Temple and Schur bounds for Fe₄ as a sulfide-bridged cubane

Sites 1, 2 are Fe³⁺ (s = 5/2); sites 3, 4 are Fe²⁺ (s = 2). H = Σ J Sᵢ·Sⱼ over 6 bonds (model values, cm⁻¹):
J = 280 on 1–3
J = 250 on 1–4, 2–3, 2–4
J = 200 on 1–2
J = 150 on 3–4
Bound E(S), the lowest energy of total spin S, and find the ground state's spin.

Bounds are rounded outwards (lower ones down, upper ones up), and the squared elements w and the terms of Schur's sum are rounded up. Errors and differences come from the printed numbers.

With S(…) summing spins, H is H₀ = 200 S₁·S₂ + 150 S₃·S₄ + 250 S(1,2)·S(3,4) plus V = 30 S₁·S₃. If S(1,2) and S(3,4) have spins a and b, H₀ has Kambe's levels ε = −25 a(a+1) − 50 b(b+1) + 125 S(S+1) − 2650. Also 30 S₁·S₃ ≥ −30×2×(5/2 + 1) = −210.

By Weyl, a sector's nth level is at least its nth ε − 210; ρ is this bound for n = 2. Its first Kambe state has ⟨H⟩ = η ≥ E, where each bond of V adds J × projection factors × the dot product of the groups it joins. V's squared elements w to other states follow from 6j symbols, and only nonzero ones are listed. Temple gives E ≥ η − Σw/(ρ − η) if η < ρ. The Schur complement gives E ≥ L if L < ρ and Σ w/(ε − 210 − L) ≤ η − L.

S = 1, 13 multiplets: (a, b) = (5, 4) at ε = −4150, (4, 4) at −3900, (3, 4) at −3700, (4, 3) at −3500, …
  η = −4150 + 30×(1/2)×(1/2)×(−24) = −4330, and ρ = −4110.
  To (4, 4) at −3900: w = 30²×11/36 = 275
  To (4, 3) at −3500: w = 30²×55/36 = 1375
  Temple: E ≥ −4330 − 1650/220 ≥ −4337.50.
  Schur: L = −4333.44 works, as 275/223.44 + 1375/623.44 ≤ 1.231 + 2.206 = 3.437 ≤ 3.44.

S = 0, 5 multiplets: (a, b) = (4, 4) at ε = −4150, (3, 3) at −3550, (2, 2) at −3100, (1, 1) at −2800, …
  η = −4150 + 30×(1/2)×(1/2)×(−20) = −4300, and ρ = −3760.
  To (3, 3) at −3550: w = 30²×20/7 < 2572
  Temple: E ≥ −4300 − 2572/540 ≥ −4304.77.
  Schur: L = −4304.73 works, as 2572/544.73 ≤ 4.722 ≤ 4.73.

Diagonalization certifies −4332.7879 ≤ E(1) ≤ −4332.7878. Errors from that upper end, relative to η − E ≈ −4330 + 4332.7878 = 2.7878, with Schur and Ritz keeping the lowest Kambe states exactly:
  Weyl: ≥ −4360 (976%)
  Temple: ≥ −4337.50 (169%)
  1 state: ≥ −4333.44 (23%), ≤ −4330 (100%)
  2 states: ≥ −4333.06 (9.8%), ≤ −4330.95 (66%)
  3 states: ≥ −4333.06 (9.8%), ≤ −4330.95 (66%)
  5 states: ≥ −4332.7890 (0.043%), ≤ −4332.7794 (0.30%)
  9 states: ≥ −4332.7879 (<0.01%), ≤ −4332.7878 (<0.01%)
Second-order perturbation theory, −4330 − 275/250 − 1375/650 ≈ −4333.22, is too low by 16% of η − E.

For other spins Weyl gives E(2) ≥ −3860 from (5, 4), E(3) ≥ −3110 from (5, 4), E(4) ≥ −2110 from (5, 4), and no less for the rest. So S = 1 is lowest, by between −4304.73 + 4332.7878 = 28.0578 and −4300 + 4332.7879 = 32.7879 cm⁻¹.